Free energy of the spin-½ Ising ferromagnet in a tilted field on the triangular lattice at T = 2

The infinite triangular lattice has a site at each integer (x,y). Bonds join sites that differ by (1,0), (0,1) or (1,−1). Each site has Pauli matrices X, Y, Z, and H is the sum of −ZᵢZⱼ over bonds and −Xᵢ − 2 Zᵢ over sites. Bound f = −T ln tr e^(−H/T) per site.

Bounds are rounded outwards (lower ones down, upper ones up). Gaps and their scale Δ come from the printed numbers, and Δ is rounded up.

Cover the lattice with copies of a tile of N sites. The product of their Gibbs states gives Nf ≤ −T ln tr e^(−H_tile/T) + ⟨cut bonds⟩ (Gibbs–Bogoliubov). For a lower bound, put bonds related by H's symmetries in one class, and divide each coupling in the tile by the share of its class that the tiles keep. H is then the mean of that tiling's symmetric images, and as f is concave in H, Nf is at least the scaled tile's free energy.

The tile 1 = (0,−1), 2 = (0,0), repeated by (1,0) and (0,2), has these levels.
on ↑↑, ↑↓, ↓↑, ↓↓, [−5, −1, −1, 0; −1, 1, 0, −1; −1, 0, 1, −1; 0, −1, −1, 3] gives −5.328, 0.546, 1, 3.783
With them unrounded, the trace is e^(2.664248) + e^(−0.27287) + e^(−1/2) + e^(−1.8914) ≈ 15.8757, and the cut bonds add −3.52057, so f ≤ −4.5250. Scaling 1–2 by 6 makes the trace e^(5.06297) + e^(1.118) + e^(−3) + e^(−3.18) ≈ 161.21, so f ≥ −5.0828.

The tile 1 = (0,0), 2 = (1,0), 3 = (0,1), repeated by (3,0) and (1,1), has these levels.
the characteristic polynomial has the factor E⁴ + 4E³ − 52E² + 144, and the levels are −9.373, −1.606, 1 − √5 (×2), 1.874, 1 + √5 (×2), 5.104
With them unrounded, the trace is e^(4.6865) + e^(0.80) + 2e^(0.618) + e^(−0.94) + 2e^(−1.62) + e^(−2.55) ≈ 115.3, and the cut bonds add −5.095, so f ≤ −4.8633. Scaling 1–2, 1–3, 2–3 by 3 makes the trace e^(7.5938) + e^(1.70) + e^(−0.23) + 2e^(−0.38) + 2e^(−2.62) + e^(−3.07) ≈ 1993.7, so f ≥ −5.0652.

The tile 1 = (0,−1), 2 = (1,−1), 3 = (−1,0), 4 = (0,0), repeated by (2,0) and (0,2), has these levels.
−13.448, −5.347, −5.328, −3.605, 1 − 2√5, 0.155, 0.546, 1 (×2), 1.949, 2.305, 3.220, 3.783, 4.933, 1 + 2√5, 6.837
With them unrounded, the trace is e^(6.724) + e^(2.67) + e^(2.66) + e^(1.80) + e^(1.74) + … ≈ 876.8, and the cut bonds add −6.229, so f ≤ −4.9453. Scaling 1–2, 1–3, 1–4, 2–4, 3–4 by 12/5 makes the trace e^(10.12781) + e^(3.32) + e^(3.31) + e^(2.28) + e^(1.10) + … ≈ 25103, so f ≥ −5.0654.

These are the bounds from the most compact tiles found, with times that leave out that search.
N | bonds kept | f ≥ | f ≤ | time
2 | 1 of 6 | −5.0828 | −4.5250 | 0.01 s
3 | 3 of 9 | −5.0652 | −4.8633 | <0.01 s
4 | 5 of 12 | −5.0654 | −4.9453 | 0.01 s
5 | 7 of 15 | −5.0667 | −4.9721 | 0.02 s
6 | 9 of 18 | −5.0672 | −4.9859 | 0.03 s
7 | 12 of 21 | −5.0661 | −5.0196 | 0.04 s
8 | 14 of 24 | −5.0676 | −5.0150 | 0.1 s
9 | 16 of 27 | −5.0688 | −5.0113 | 0.4 s
10 | 19 of 30 | −5.0668 | −5.0307 | 2 s

Now order the sites by y, then x. Give each a shield, a few earlier sites, and let h be its bonds to earlier sites plus its field. By strong subadditivity, f is at least the mean over sites of ⟨h⟩ − T[S(site and shield) − S(shield)]. Each term alone is at least −T ln λmax(R), where R is e^(−h/T) traced over the site.
(0,0) has the earlier neighbours (−1,0), (1,−1), (0,−1), and R has eigenvalues 2.521 (×4), 5.066 (×3), 12.88. Its shield then grows by (2,−1).
So −2 ln(12.88) gives f ≥ −5.12. The Markov entropy decomposition instead minimizes that mean over density matrices that agree wherever their images under H's symmetries overlap, with shields grown to k sites. Its gap to the best tiling's f ≤ −5.0307 is given relative to Δ = 3.68, the most that the best lower bound lets f lie below −T ln 2.
k | unknown averages | f ≥ | gap/Δ | time
3 | 46 | −5.0632 | 0.88% | 0.07 s
4 | 376 | −5.0632 | 0.88% | 2 s

These are some uncertified averages in the density matrices that attain those bounds, with a dash where none of them holds the sites.
average | k = 3 | k = 4
⟨ZZ⟩ on (0,0), (1,0) | 0.983 | 0.983
⟨X⟩ on (0,0) | 0.125 | 0.125
⟨Z⟩ on (0,0) | 0.991 | 0.991
⟨ZZ⟩ on (0,0), (2,−1) | 0.984 | 0.983
⟨ZZ⟩ on (−1,0), (2,−1) | – | 0.983
⟨ZZ⟩ on (0,−1), (2,−1) | – | 0.983

For comparison, the high-temperature series −T ln 2 − 4T⁻¹ − 14T⁻² − (179/3)T⁻³ is no bound. It is set beside the bounds on f here.
T | k = 3 ≥ | tiles ≤ | series
8 | −6.501 | −6.308 | −6.380
4 | −5.148 | −4.962 | −5.580
2 | −5.064 | −5.030 | −14.345
1 | −5.063 | −5.047 | −78.360
1/2 | −5.063 | −5.047 | −541.680